The size of the ground state of the Cornell potential for bottom–charm mesons, from energies alone

In the continuum in three dimensions, H = −0.4∇² + V(r), in GeV and GeV⁻¹, for a reduced mass of 1.25, with V(r) = −0.25/r + 0.15r. Without its wavefunction, bound the ground state's kinetic energy ⟨T⟩, ⟨r²⟩, ⟨1/r⟩, the density at the origin, and the polarizability α, defined by the second-order shift −½αF² under a potential Fz. Each gap is relative to the middle of its interval.

Bounds are rounded outwards (lower ones down, upper ones up), and the least transition energy Δ is rounded down. Gaps and other percentages come from the printed numbers.

Validated node counts give 0.3196374 < E < 0.3196375 for the ground state, and put the lowest p level above 0.6031968. So every dipole transition costs at least Δ = 0.283559. The Thomas–Reiche–Kuhn sum Σ(Eₙ − E)|⟨n|z|0⟩|² = 0.4 then gives ⟨r²⟩ ≤ 1.2/Δ ≤ 4.2320 and ⟨T⟩ ≥ 3Δ/4 ≥ 0.21266 (Bertlmann–Martin).

For any f, the ground-state energy E(δ) of H + δf is concave in δ, with slope ⟨f⟩ at 0. So ⟨f⟩ lies between (E(δ) − E)/δ and (E − E(−δ))/δ, which need only lower bounds on E(±δ) and the upper bound on E. A numerical wavefunction was used to choose the size of δ, but any δ gives valid bounds.

For f = T, which changes the mass:
δ | E(δ) above | lower | E(−δ) above | upper | gap
0.1 | 0.34161 | 0.219 | 0.29553 | 0.242 | 10%
0.02 | 0.3241882 | 0.2275 | 0.3150018 | 0.2318 | 1.9%
0.004 | 0.3205542 | 0.22917 | 0.3187172 | 0.23008 | 0.40%

For f = r², H − δf is unbounded below, which gives no upper bound:
δ | E(δ) above | lower
0.005 | 0.339423 | 3.95
0.001 | 0.3237230 | 4.085
0.0002 | 0.3204602 | 4.1135

For f = 1/r:
δ | E(δ) above | lower | E(−δ) above | upper | gap
0.05 | 0.355789 | 0.723 | 0.281910 | 0.755 | 4.3%
0.01 | 0.3269910 | 0.7353 | 0.3122207 | 0.7417 | 0.87%
0.002 | 0.3211131 | 0.7378 | 0.3181591 | 0.7392 | 0.19%

For f = V′ = 0.25/r² + 0.15:
δ | E(δ) above | lower | E(−δ) above | upper | gap
0.05 | 0.338443 | 0.376 | 0.299727 | 0.399 | 5.9%
0.01 | 0.3234793 | 0.3841 | 0.3157516 | 0.3886 | 1.2%
0.002 | 0.3204092 | 0.3858 | 0.3188638 | 0.3869 | 0.28%

From ⟨T⟩ ≤ 0.23008, Heisenberg's inequality gives ⟨r²⟩ ≥ 0.9/⟨T⟩ ≥ 3.9116, and its Coulomb version gives ⟨1/r⟩ ≤ √(⟨T⟩/0.4) ≤ 0.75842. The first is exact for a Gaussian and the second for an exponential. At the uncertified true values, ⟨T⟩ ≈ 0.22963, ⟨r²⟩ ≈ 4.1212 and ⟨1/r⟩ ≈ 0.73850, these two inequalities miss by 4.9% and 2.6%, while the sum rule misses ⟨r²⟩ by 2.7% and ⟨T⟩ by 7.4%.

Altogether 4.1135 ≤ ⟨r²⟩ ≤ 4.232. Since α = 2Σ|⟨n|z|0⟩|²/(Eₙ − E), Cauchy–Schwarz with the sum rule gives α ≥ ⟨r²⟩²/1.8 ≥ 9.40 (Kirkwood), and replacing each denominator by Δ gives α ≤ 2⟨r²⟩/(3Δ) ≤ 9.95. By Schwinger's identity, |ψ(0)|² = ⟨V′⟩/(1.6π) is between 0.07675 and 0.07698.

The same steps for other parameters, each with its own small δ:
- V = −0.25/r + 0.2r has Δ = 0.33426 and 0.2506 ≤ ⟨T⟩ ≤ 0.2692, so 3.343 ≤ ⟨r²⟩ ≤ 3.591, which miss the uncertified 3.5051 by 4.6% and 2.5%. Concavity gives ⟨r²⟩ ≥ 3.496, so 6.79 ≤ α ≤ 7.17.
- V = −0.4/r + 0.15r has Δ = 0.34048 and 0.2553 ≤ ⟨T⟩ ≤ 0.2921, so 3.081 ≤ ⟨r²⟩ ≤ 3.525, which miss the uncertified 3.3641 by 8.4% and 4.8%. Concavity gives ⟨r²⟩ ≥ 3.354, so 6.24 ≤ α ≤ 6.91.
- V = −0.4/r + 0.2r has Δ = 0.39425 and 0.2956 ≤ ⟨T⟩ ≤ 0.3334, so 2.699 ≤ ⟨r²⟩ ≤ 3.044, which miss the uncertified 2.9208 by 7.6% and 4.2%. Concavity gives ⟨r²⟩ ≥ 2.914, so 4.71 ≤ α ≤ 5.15.
- V = −0.6/r + 0.15r has Δ = 0.43761 and 0.3282 ≤ ⟨T⟩ ≤ 0.4074, so 2.209 ≤ ⟨r²⟩ ≤ 2.743, which miss the uncertified 2.5329 by 13% and 8.3%. Concavity gives ⟨r²⟩ ≥ 2.523, so 3.53 ≤ α ≤ 4.18.
- V = −0.6/r + 0.2r has Δ = 0.49464 and 0.3709 ≤ ⟨T⟩ ≤ 0.4502, so 1.999 ≤ ⟨r²⟩ ≤ 2.427, which miss the uncertified 2.2622 by 12% and 7.3%. Concavity gives ⟨r²⟩ ≥ 2.255, so 2.82 ≤ α ≤ 3.28.